Young-diagram inequalities for an SU(3) strip with three sites, one triangle and one square per cell

For each n ∈ ℤ, the sites aₙ, bₙ and cₙ have three states (colours), P swaps two sites, and

H = Σₙ [2 [P(aₙ, bₙ) + P(bₙ, cₙ) + P(aₙ, bₙ₊₁) + P(bₙ, cₙ₊₁) + P(cₙ, aₙ₊₂)] + P(aₙ, cₙ)].

Bound the ground-state energy per cell, e, in exact rationals.

Bounds are rounded outwards (lower ones down, upper ones up). The gap and percentages come from the printed bounds.

Averaged over n, let x = ⟨P(aₙ, bₙ) + P(bₙ, cₙ)⟩/2, y = ⟨P(aₙ, cₙ)⟩, z = ⟨P(aₙ, bₙ₊₁) + P(bₙ, cₙ₊₁)⟩/2 and u = ⟨P(cₙ, aₙ₊₂)⟩, so that e = 4x + y + 4z + 2u. A block here is two groups of sites, with one coupling inside each and one between them. The sum P(A) of all swaps in a group equals Σ(column − row) over the boxes of its Young diagram, which has at most three rows and is written by row lengths. The swaps across are P(A; B) = P(A ∪ B) − P(A) − P(B), and α⊗β → γ gives the diagrams of A, B and A ∪ B. A block's lowest level, averaged over its images under the lattice's symmetries, is a linear inequality on the means, and a linear program combines these.

Single bonds give x ≥ −1, y ≥ −1, z ≥ −1 and u ≥ −1, so e ≥ −4 − 1 − 4 − 2 = −11. Such blocks of three gain nothing in x, y, z and u alone.

Blocks of four sites:
- P(a₁, b₁, a₃; c₁) is least for [21]⊗[1] → [211], at −2 − 0 = −2, so x + y + u ≥ −2 (the last optimum had −3).
- P(a₁, c₂; b₁, b₂) is least for [11]⊗[2] → [211], at −2 + 1 − 1 = −2, tied with [2]⊗[11] → [211] and [2]⊗[2] → [22], so x + z ≥ −1 (was −2).
- P(b₁, a₂, a₄; c₂) is least for [21]⊗[1] → [211], at −2 − 0 = −2, so y + z + u ≥ −2 (was −3).
Then e = (1/2)(x + y + u) + (7/2)(x + z) + (1/2)(y + z + u) + u ≥ −1 − 7/2 − 1 − 1 = −13/2 = −6.5. An optimal point is x = −1/2, y = −1/2, z = −1/2, u = −1.

Blocks of five sites:
- P(b₁, a₂, b₂, a₄; c₂) is least for [22]⊗[1] → [221], at −2 − 0 = −2, tied with [31]⊗[1] → [311], so x + y + z + u ≥ −2 (was −5/2).
Then e = (x + y + z + u) + 3(x + z) + u ≥ −2 − 3 − 1 = −6. An optimal point is x = 0, y = 0, z = −1, u = −1. Such blocks of six gain nothing in x, y, z and u alone.

All two-group blocks of up to six among nine consecutive sites (ordered a₁, b₁, c₁, a₂, …), with 16 unknowns, stay at −6.

From above, take products of antisymmetrized blocks. A swap is −1 inside one, and between blocks its mean is the chance of equal colours. Periods of 1, 2, 3 and 4 cells were searched.
- Single sites, repeated every cell: give colour 1 to a₁, colour 2 to b₁ and colour 3 to c₁. Then x = 0, y = 0, z = 0 and u = 0, so e ≤ 0.
- Pairs, repeated every cell: antisymmetrize c₁a₃ in colours {1, 2}; give colour 3 to b₁. Then x = 0, y = 1/2, z = 0 and u = −1, so e ≤ −3/2 = −1.5.
- Up to three sites, repeated every cell: antisymmetrize a₁b₁c₁ in a singlet. Then x = −1, y = −1, z = 1/3 and u = 1/3, so e ≤ −3.

Numerically, weighted clusters of 9 sites certify e ≥ −5.740 (0.4 s for the best cluster tried), and a matrix-product state of bond dimension 32 certifies e ≤ −4.113 (3 s). The gap between the rational bounds −6 and −3 is 3.00, about 39% of the best upper bound's depth below the infinite-temperature energy of 11/3.

The matrix-product state has x = −0.667, y = −0.571, z = −0.202 and u = −0.033 (uncertified).

With coupling J on the x, z and u bonds, e = 2Jx + y + 2Jz + Ju. The inequalities above give:

J | optimal x, y, z, u | e ≥
0 to 1 | −1, −1, 0, 0 | −1 − 2J
1 to 4 | 0, 0, −1, −1 | −3J